Two-electron density-matrix bounds for ClSS with S2–Cl at 3.6 Å, (7e, 6o)

The model geometry is Cs, with these bond lengths in Å: S1–S2 1.92; S2–Cl 2.11. Angle: Cl–S2–S1 111°. From there S2–Cl is set to 3.6 Å, the pieces moving rigidly. H is the Coulomb Hamiltonian of 7 electrons in the 6 natural orbitals of a ²A″ CASSCF/cc-pVDZ solution, with 21 inner orbitals (17 a′, 4 a″) kept full. This finite model is defined by its integrals in double precision, and its lower bounds say nothing about the continuum.

Orbitals (Cs labels; main atomic weights):
1 (a″): π(S1–S2); S2 3p 50%, S1 3p 49%
2 (a′): σ(S1–S2); S 3p 96%
3 (a′): σ(S2–Cl); Cl 3p 53%, S1 3p 26%
4 (a″): π*(S1–S2); S1 3p 50%, S2 3p 50%
5 (a′): σ*(S2–Cl); Cl 3p 47%, S2 3p 28%
6 (a′): σ*(S1–S2); S2 3p 41%, S1 3p 41%

The determinant Φ with occupations |222100⟩ and unpaired spins up lies at −1254.3876 hartree. E is H's lowest doublet eigenvalue, in millihartree (mEh) from there, and −E will be called the correlation energy. How closely does each positivity condition bound E, and what does it forbid?

Energy bounds are rounded outwards (lower ones down, upper ones up). The gaps and percentages that follow come from the printed numbers, and are rounded down where marked ≥.

⟨H⟩ is linear in the one- and two-electron density matrices (the moments), so its minimum under conditions that every state obeys is a lower bound, here certified in interval arithmetic. The minimizing moments are called the optimum. With annihilators a, occupations n = a†a and their total N, ⟨B†B⟩ ≥ 0 for any linear combination B of monomials aa (D), a†a† (Q) or a†a (G). For aaa (T1) or a†aa (T2), the three-electron terms cancel in ⟨B†B + BB†⟩ ≥ 0. With S_z = S = 1/2, the sum rules are ⟨X(N↑ − 4)⟩ = ⟨X(N↓ − 3)⟩ = ⟨XS₊⟩ = 0 for X = 1 or a†a. They fix 6 ↑↑, 12 ↑↓ and 3 ↓↓ electron pairs, and 1, 6 and 3 hole pairs. The 500 distinct moments fill blocks of these sizes.
operators | A′ | A″
D, Q, ΔS_z = 0 | 20 | 16
D, Q, ΔS_z = ±1 | 7 | 8
G, ΔS_z = 0 | 40 | 32
G, ΔS_z = ±1 | 20 | 16
T1, ΔS_z = ±1/2 | 44 | 46
T1, ΔS_z = ±3/2 | 8 | 12
T2, ΔS_z = ±1/2 | 156 | 150
T2, ΔS_z = ±3/2 | 44 | 46

H couples Φ by V = 156 mEh to a function with occupations |220120⟩ that lies Δ = 75 above it, so those two alone reach about Δ/2 − √(V² + Δ²/4) = −123. Full CI (102 ²A″ functions) gives a state Ψ with the leading weights |222100⟩ 0.474, |220120⟩ 0.296, |221110⟩ 0.204, |112201⟩ 0.0087, |110221⟩ 0.0055, |111211⟩ 0.0038 and occupations 1.981, 1.967, 1.183, 1.018, 0.817, 0.034. With such a weight, Φ may lie well above the Hartree–Fock determinant, which would make relative gaps look smaller. Ψ proves E ≤ −155.1461 and is numerically exact, so a lower bound's gap to that is its own slack. Among cheaper upper bounds, CISD (43 functions) gives −141.7, CISDT (84 functions) gives −147.0 and CISDTQ (101 functions) gives −155.1443, with excitations counted by orbital occupations.

In the ladder, Pauli caps each spin orbital at one electron. An eigenvalue is the least value of a condition's mean square over B with coefficients of norm 1, and the last column has those below −10⁻⁵ of the next two conditions, at each optimum.
conditions | E ≥ | gap | gap over −E | seconds | eigenvalues
D | −1692 | 1536.8539 | 991% | 0.1 | Q −2.5, G −8.9
D+Pauli | −1402 | 1246.8539 | 804% | 0.1 | Q −1.0, G −4.4
DQ | −310.6 | 155.4539 | 100% | 0.2 | G −0.63, T1 −0.28
DG | −179.1 | 23.9539 | 15% | 0.3 | Q −0.094, T1 −0.089
DQG | −157.94 | 2.7939 | 1.8% | 0.3 | T1 −0.0082, T2 −0.012
DQG+T1 | −156.119 | 0.9729 | 0.63% | 0.6 | T2 −0.0033
DQG+T2 | −155.3121 | 0.1660 | 0.11% | 3.7 | T1 −0.00006
DQG+T1+T2 | −155.3087 | 0.1626 | 0.10% | 4.2 | –

D alone lets orbital 2 [σ(S1–S2)] hold 3.40 electrons, and Pauli closes 19% of the D gap.

The D+Pauli optimum violates Q, for example on orbitals 1 [π(S1–S2)] and 2 [σ(S1–S2)]. For B = a†₁↑a†₂↑, B†B = (1−n₁↑)(1−n₂↑) = 1 − n₁↑ − n₂↑ + n₁↑n₂↑ has the mean 0.001 in Ψ, but −0.971 in that optimum. In all, Q closes 88% of the D+Pauli gap. Imposing this inequality alone gives E ≥ −1350, or 4.8% of the gain from Q. All of Q on these 2 orbitals gives E ≥ −1218, or 17% of that gain.

The DQ optimum violates G, for example on orbitals 4 [π*(S1–S2)] and 6 [σ*(S1–S2)]. For B = a†₄↓a₆↓, B†B = (1−n₄↓)n₆↓ = n₆↓ − n₄↓n₆↓ has the mean 0.007 in Ψ, but −0.091 in that optimum. In all, G closes 98% of the DQ gap. Imposing this inequality alone gives E ≥ −305.4, or 3.4% of the gain from G. All of G on these 2 orbitals gives E ≥ −304.8, or 3.8% of that gain.

The DG optimum violates Q, for example on orbitals 1 [π(S1–S2)] and 4 [π*(S1–S2)]. For B = a†₁↓a†₄↑, B†B = (1−n₁↓)(1−n₄↑) = 1 − n₁↓ − n₄↑ + n₁↓n₄↑ has the rounded mean 0.000 in Ψ, but −0.057 in that optimum. In all, Q closes 88% of the DG gap. Imposing this inequality alone gives E ≥ −177.2, or 9.0% of the gain from Q. All of Q on these 2 orbitals gives E ≥ −169.35, or 46% of that gain.

The DQG optimum violates T1, for example on orbitals 1 [π(S1–S2)] and 4 [π*(S1–S2)]. For B = a₄↓a₄↑a₁↓ (braces are anticommutators), {B†, B} = n₁↓n₄↑n₄↓ + (1−n₁↓)(1−n₄↑)(1−n₄↓) = 1 − n₁↓ − n₄↑ − n₄↓ + n₁↓n₄↑ + n₁↓n₄↓ + n₄↑n₄↓ has the mean 0.003 in Ψ, but −0.004 in that optimum. In all, T1 closes 65% of the DQG gap. Imposing this inequality alone gives E ≥ −157.92, or 1.1% of the gain from T1. All of T1 on these 2 orbitals gives E ≥ −157.92, or 1.1% of that gain.

The DQG optimum violates T2, for example on orbitals 1 [π(S1–S2)], 2 [σ(S1–S2)], 4 [π*(S1–S2)] and 6 [σ*(S1–S2)]. Take B₁ = a†₁↑a₆↓a₄↓ and B₂ = a†₁↑a₂↓a₁↓.
rounded mean of | Ψ | DQG
{B₁†, B₁} = (1−n₁↑)n₄↓n₆↓ + n₁↑(1−n₄↓)(1−n₆↓) = n₁↑ − n₁↑n₄↓ − n₁↑n₆↓ + n₄↓n₆↓ | 0.840 | 0.827
{B₂†, B₂} = (1−n₁↑)n₁↓n₂↓ + n₁↑(1−n₁↓)(1−n₂↓) | 0.008 | 0.000
{B₁†, B₂} = [(1−n₁↑) + n₁↑]a†₄↓a†₆↓a₂↓a₁↓ = a†₄↓a†₆↓a₂↓a₁↓ | −0.074 | −0.071
In the last column B₂ has a mean square of about zero, which by Cauchy–Schwarz leaves no room for such a cross term. For B = B₁ + 8B₂, ⟨B†B + BB†⟩ = 0.827 + 64×0.000 − 16×0.071 = −0.309, against 0.168 in Ψ. In all, T2 closes 94% of the DQG gap. Imposing this 2×2 block alone gives E ≥ −157.83, or 4.2% of the gain from T2. All of T2 on these 4 orbitals gives E ≥ −156.168, or 67% of that gain.

T2 closes 83% of the DQG+T1 gap. Its eigenvalue −0.0033 at that optimum belongs to B = 0.61 n₄↓a₁↓ + 0.35 a†₄↑a₄↓a₁↑ + 0.31 a†₁↑a₄↓a₄↑ + 0.30 n₃↓a₁↓ + 0.29 n₅↓a₁↓ + …

The optima's moments, here and above, are uncertified. In this selection, n with no arrow counts both spins, and S is an orbital's spin.
rounded mean of | Ψ | DQG+T1+T2 | DQG+T1 | DQG | DQ
n₁ | 1.981 | 1.980 | 1.976 | 1.967 | 1.736
n₂ | 1.967 | 1.966 | 1.965 | 1.961 | 1.786
n₃ | 1.183 | 1.185 | 1.195 | 1.206 | 1.473
n₄ | 1.018 | 1.013 | 0.985 | 0.950 | 0.472
n₅ | 0.817 | 0.821 | 0.843 | 0.878 | 1.302
n₆ | 0.034 | 0.035 | 0.037 | 0.038 | 0.231
a†₅↑a†₅↓a₃↓a₃↑ | −0.385 | −0.381 | −0.361 | −0.331 | −0.120
a†₆↑a†₆↓a₂↓a₂↑ | −0.085 | −0.086 | −0.089 | −0.090 | −0.297
a†₆↑a†₆↓a₁↓a₁↑ | −0.023 | −0.022 | −0.027 | −0.042 | −0.027
S₄·S₅ | −0.103 | −0.103 | −0.107 | −0.118 | −0.015
S₃·S₄ | −0.103 | −0.103 | −0.107 | −0.121 | −0.035

So −155.3087 ≤ E ≤ −155.1461. CISD provably holds at least 141.7/157.94 ≥ 89.7% of the correlation energy by DQG, and 141.7/155.3087 ≥ 91.2% by DQG+T1+T2.